Quantum free energy of scalar vibrations on a three-dimensional net with coordination 4 and 5 at T = 1/2

The infinite net has sites A to E in each cell (r₁,r₂,r₃). The bonds are A–B, A–C, A–D, A–D(0,0,−1), B–C(1,0,0), B–E, B–E(0,0,−1), C–D(−1,0,0), C–E, D–E(0,1,0), D–E(0,1,−1) and their translates, where a bare letter means cell 0. Each site has one displacement u, with mass 4 on A, B and 1 on C, D, E and a pinning energy (1/2)u². Bonds have energy ½κ(u − u′)², with κ = 1 on every bond. With ħ and Boltzmann's constant 1, bound W, the excess of the quantum over the classical free energy per mode.

Bounds are rounded outwards (lower ones down, upper ones up), and the gaps between them come from the printed numbers.

W is the mean of g = T ln(sinh y/y), y = √x, over the eigenvalues x = ω² of D, the matrix of force constants with each row divided by the mass of its site. As a sum of T ln(1 + x/ν²) over Matsubara frequencies ν, g(x) has derivatives of alternating sign. The absolute entries of D map the site weights (1, 1, 3, 5, 5) to (19/4, 19/4, 27, 45, 45), at most 9 times as much, so x ≤ 9, and pinning gives x ≥ 1/4.

Each of the two sites A and B has one spring to mass 4 and three springs to mass 1, so Dᵢᵢ = 5/4 and (D²)ᵢᵢ = (5/4)² + 1/16 + 3×1/4 = 19/8.
Site C has two springs to mass 4 and two springs to mass 1, so Dᵢᵢ = 5 and (D²)ᵢᵢ = 5² + 2×1/4 + 2×1 = 55/2.
Each of the two sites D and E has two springs to mass 4 and three springs to mass 1, so Dᵢᵢ = 6 and (D²)ᵢᵢ = 6² + 2×1/4 + 3×1 = 79/2.

For k = 0, 1, …, the moments mₖ = ⟨xᵏ⟩ begin 1, 39/10, 89/4, 1461/10, 81941/80, 598267/80, 35951507/640, 551446127/1280. The means of (9 − x)xᵏ begin 51/10, 257/20, 1083/20, 23251/80, 69601/40, 7123717/640. Those of (x − 1/4)xᵏ begin 73/20, 851/40, 11243/80, 79019/80, 2311127/320, 34754973/640, and with both factors 463/40, 815/16, 2771/10, 533557/320.

A Gauss, Radau or Lobatto rule replaces the spectrum by a few weighted nodes with the same moments up to order K, fixing none, one or both ends of x's range as nodes. The others are the roots of a polynomial that is orthogonal under the weight which vanishes at those ends. The rule integrates a Hermite interpolant of g, whose remainder has one sign, so rules with a node at 1/4 give lower bounds and the others upper bounds.
K = 1: Lobatto gives (102/175) g(1/4) + (73/175) g(9) ≈ 0.012 + 0.251, so W ≥ 0.263.
   Gauss gives g(39/10), so W ≤ 0.291.
K = 2: Radau gives 0.3457 g(1/4) + 0.6543 g(851/146) ≈ 0.0071 + 0.2721, so W ≥ 0.2792.
   Radau gives 0.7870 g(257/102) + (704/3305) g(9) ≈ 0.15324 + 0.12842, so W ≤ 0.2817.
K = 3: Lobatto gives 0.264146 g(1/4) + 0.606329 g(4075/926) + 0.1295247 g(9) ≈ 0.0054579 + 0.1966240 + 0.0780878, so W ≥ 0.28016.
   Gauss, from the roots of 2816x² − 23730x + 29891, gives 0.558655 g(1.54168) + 0.441345 g(6.88517) ≈ 0.068408 + 0.212035, so W ≤ 0.28045.
K = 4: Radau, from the roots of 386152x² − 3937962x + 8085289, gives 0.18514 g(1/4) + 0.474377 g(2.84920) + 0.34048 g(7.3488) ≈ 0.003825 + 0.103534 + 0.172968, so W ≥ 0.280327.
   Radau, from the roots of 177668x² − 1258278x + 1283951, gives 0.4740059 g(1.236173) + 0.4501924 g(5.846014) + 0.0758017 g(9) ≈ 0.0469620 + 0.1876972 + 0.0456993, so W ≤ 0.280359.
K = 5: Lobatto, from the roots of x² − 8.46107287x + 13.2946781, gives 0.134477 g(1/4) + 0.419916 g(2.08513) + 0.38858246 g(6.3759409) + 0.0570247 g(9) ≈ 0.0027786 + 0.0684750 + 0.1747106 + 0.0343790, so W ≥ 0.280343.
   Gauss, from the roots of 13191192x³ − 179251900x² + 658960932x − 508826011, gives 0.409921 g(1.04777) + 0.3675752 g(4.687920) + 0.2225033 g(7.853067) ≈ 0.034619 + 0.126128 + 0.119601, so W ≤ 0.280348.

Gaps are relative to the last row's midpoint, W ≈ 0.280.
K | W ≥ | W ≤ | gap/W
6 | 0.28034612 | 0.28034649 | 0.00013%
7 | 0.280346311 | 0.280346360 | 1.8×10⁻⁵%
These rules and 16 exact moments took 0.2 s. The Wigner–Kirkwood series begins 13/40 − 89/1440 + 487/18900 − 81941/6048000 ≈ 0.2754. Over a range of T, K = 7 gives:
T | W ≥ | W ≤
2 | 0.080308 | 0.080309
1 | 0.155487 | 0.155488
1/2 | 0.280346 | 0.280347
1/4 | 0.440421 | 0.440437
1/8 | 0.59369 | 0.59394

Doubling the mass of every A changes the moments to 1, 151/40, 6993/320, 368647/2560, 20655137/20480, …, and K = 7 then gives 0.270788221 ≤ W′ ≤ 0.270788286. The reduced isotopic partition-function ratio r per A has ln r = 5(W − W′)/T, so 0.0955802 ≤ ln r ≤ 0.0955814, where Bigeleisen and Mayer's first-order formula gives 0.104.